A band-filling lower bound for the Hubbard model on the triangular lattice at n = 4/5

Spin-½ electrons move on an infinite two-dimensional lattice. The bond vectors, in the lattice basis, are (1,0), (0,1), (1,1). Each site has six bonds.

  H = −Σ_bonds t T_ij + Σ_sites U d_i,

with T_ij = Σ_σ (c†_iσ c_jσ + h.c.), n_i = n_i↑ + n_i↓ and d_i = n_i↑ n_i↓. Here t = 1 and U = 16. There are n = 4/5 electrons per site, and e is the ground-state energy per site. How well does Pauli's principle for the Hubbard operators bound e?

Bounds are rounded outwards (lower ones down, upper ones up). Gaps and percentages come from the printed numbers.

All sites are equivalent, so a ground state averaged over lattice symmetries and spin rotations has ⟨n_iσ⟩ = 2/5. Split c_σ into ξ_σ = c_σ(1 − n_−σ) and η_σ = c_σ n_−σ. Their mean anticommutators are 3/5 and 2/5, with no cross term. On a site Σ_σ η†η = 2d and ξ†η = 0, so for any μ and λ, H − μN is a quadratic form in (ξ, η). Each level ε of the hopping matrix gives it the block [[ε − μ, ε − λ], [ε − λ, ε − μ + 8]]. Since 0 ≤ A†A ≤ {A, A†} for any sum A of these operators, the matching block of occupations lies between 0 and diag(3/5, 2/5). Its least energy f is the sum of the negative eigenvalues of that diagonal matrix times the form's block. They solve E² − τE + D = 0, with τ the product's trace and D its determinant. With both spins,
  e ≥ 0.8μ + 2 avg f(ε),
where avg is the mean over the levels.

The band is ε = −2 cos k₁ − 2 cos k₂ − 2 cos(k₁ + k₂). Let w sum the products of t over the walks of j steps from the origin to each site. By j:
    1: 1 on (−1,−1), (−1,0), (0,−1), (0,1), (1,0), (1,1). Σw² = 6.
    2: 6 on (0,0); 2 on (−2,−1), (−1,−2), (−1,−1), (−1,0), (−1,1), (0,−1), (0,1), (1,−1), (1,0), (1,1), (1,2), (2,1); 1 on (−2,−2), (−2,0), (0,−2), (0,2), (2,0), (2,2). Σw² = 90.
    3: 15 on 6 sites; 12 on (0,0); 6 on 12 sites; 3 on 12 sites; 1 on 6 sites. Σw² = 2040.
    4: 90 on (0,0); 60 on 6 sites; 48 on 6 sites; 34 on 6 sites; 16 on 12 sites; 12 on 6 sites; 6 on 6 sites; 4 on 12 sites; 1 on 6 sites. Σw² = 54810.
    5: 360 on (0,0); 340 on 6 sites; 220 on 6 sites; 200 on 6 sites; 120 on 12 sites; 75 on 6 sites; 40 on 6 sites; 35 on 12 sites; 20 on 6 sites; 10 on 12 sites; 5 on 12 sites; 1 on 6 sites. Σw² = 1588356.
    6: 2040 on (0,0); 1680 on 6 sites; 1320 on 6 sites; 1095 on 6 sites; 690 on 12 sites; 530 on 6 sites; 330 on 6 sites; 270 on 12 sites; 156 on 6 sites; 90 on 12 sites; 66 on 12 sites; 30 on 6 sites; 20 on 6 sites; 15 on 12 sites; 6 on 12 sites; 1 on 6 sites. Σw² = 47977776.
The moment M_j = avg ε^j is (−1)^j w at the start, and M_2j = Σw². These and longer walks give M_1 = 0, M_2 = 6, M_3 = −12, M_4 = 90, M_5 = −360, M_6 = 2040, M_7 = −10080 and M_8 = 54810.

A site's |t| add up to 6, so x = ε/6 lies in [−1, 1], and any polynomial p(x) ≤ f there gives a bound. It suffices that p ≤ 0, p ≤ τ and p² − τp + D ≥ 0, which exact root isolation confirms. The mean of x^j is M_j/6^j.
  μ = 0.8, λ = −1.5: τ = ε + 2.4, D = 0.816ε − 1.9224, p = −2.284x² + 2.415x − 0.639, and 0.64 + 2(−0.639 − 2.284 × 1/6) gives e ≥ −1.3994.
  μ = 1, λ = −0.8: τ = ε + 2.2, D = 1.056ε − 1.8336, p = −0.183x⁴ − 1.24x³ − 2.802x² + 2.943x − 0.646, and 0.8 + 2(−0.646 − 2.802 × 1/6 − 1.24 × (−1/18) − 0.183 × 5/72) gives e ≥ −1.3137.
  μ = 1.1, λ = −0.8: τ = ε + 2.1, D = 1.008ε − 1.9752, p = −1.319x⁶ − 2.305x⁵ − 0.816x⁴ − 0.543x³ − 2.45x² + 2.959x − 0.709, and 0.88 + 2(−0.709 − 2.45 × 1/6 − 0.543 × (−1/18) − 0.816 × 5/72 − 2.305 × (−5/108) − 1.319 × 85/1944) gives e ≥ −1.3096.
For the last, with each entry rounded from its exact value:
ε | τ | D | roots | f | p
−6 | −3.900 | −8.023 | −5.389, 1.489 | −5.389 | −5.405
−4.5 | −2.400 | −6.511 | −4.020, 1.620 | −4.020 | −4.023
−3 | −0.900 | −4.999 | −2.731, 1.831 | −2.731 | −2.733
−1.5 | 0.600 | −3.487 | −1.591, 2.191 | −1.591 | −1.595
0 | 2.100 | −1.975 | −0.704, 2.804 | −0.704 | −0.709
1.5 | 3.600 | −0.463 | −0.124, 3.724 | −0.124 | −0.137
3 | 5.100 | 1.049 | 0.215, 4.885 | 0 | −0.054
4.5 | 6.600 | 2.561 | 0.414, 6.186 | 0 | −1.137
6 | 8.100 | 4.073 | 0.539, 7.561 | 0 | −5.183

Upper bounds come from trial states. Uncorrelated sites, filled at random so as to minimize just the on-site terms, have energy 0. A Hartree–Fock state in a tripled cell (local spins up to 0.37, hardly any net spin) gives e ≤ −0.7455. Separate strips holding 5/6 of the bonds, in matrix-product states of bond dimension 120, give e ≤ −0.8715. A gap is the distance from a lower bound to −0.8715, relative to the energy 0.8715 gained over the uncorrelated sites.

Higher degrees use longer walks:
highest degree allowed | μ | λ | lower bound | gap | seconds
2 | 0.8 | −1.5 | −1.3994 | 61% | 0.2
4 | 1 | −0.8 | −1.3137 | 51% | 0.2
6 | 1.1 | −0.8 | −1.3096 | 50% | 0.3
8 | 1.06 | −0.81 | −1.3059 | 50% | 0.3
12 | 1.04 | −0.8 | −1.2985 | 49% | 0.4
16 | 1.04 | −0.79 | −1.2934 | 48% | 0.7
24 | 1.04 | −0.78 | −1.2916 | 48% | 1

Bounding the two parts of H separately gives −2.0771 for the free band (at degree 24) and 0 for the on-site term, a gap of 138%. The table's last row closes 65% of that. With λ = μ, so that no multiple of ξ†η = 0 is added to H − μ Σ c†c, degree 24 gives −1.5712 in place of −1.2916.

Anderson's bound instead spreads one cell of H − μN over equivalent terms of an operator h on the sites 00 01 02 11 12 22, numbered from 1, and takes its lowest level over all particle numbers. Sites are named by position, so 10 is the site at (1,0). The best weights, at μ = 2.74, round to
  h = −1.64(T_12 + T_14 + T_23 + T_35 + T_46 + T_56)/6 − 1.36(T_24 + T_25 + T_45)/3 + 3.37(d_1 + d_3 + d_6)/3 + 12.63(d_2 + d_4 + d_5)/3 − 0.27(n_1 + n_3 + n_6)/3 − 2.47(n_2 + n_4 + n_5)/3.
With 0, 1, 2, … electrons the lowest levels are about 0.00, −1.90, −3.27, −3.51, −3.693, −3.692, −3.38, −2.42, −1.31, −0.08, 2.79, 6.65, 10.52. The proved minimum gives e ≥ −3.6927 + 2.74 × 0.8 = −1.5007. A separate certificate, not shown, has less rounded coefficients, and its own minimum over all particle numbers gives −1.5000.
Below, U varies, and new upper bounds are from mean-field states.
U | separate parts | degree 24 | cluster | upper bound
4 | −2.0771 | −1.6738 | −2.1532 | −1.4248
8 | −2.0771 | −1.4827 | −1.8243 | −1.0290
16 | −2.0771 | −1.2916 | −1.5000 | −0.8715
32 | −2.0771 | −1.1404 | −1.2664 | −0.5805
64 | −2.0771 | −1.0430 | −1.1236 | −0.5049
The cluster never beats the degree-24 bound here.

Result: −1.2916 ≤ e ≤ −0.8715, a gap of 48%. The lower bound comes from band filling at degree 24, by a separate certificate that is not shown. The best mean-field energy found, −0.7455, is too high by 0.1260 to 0.5461.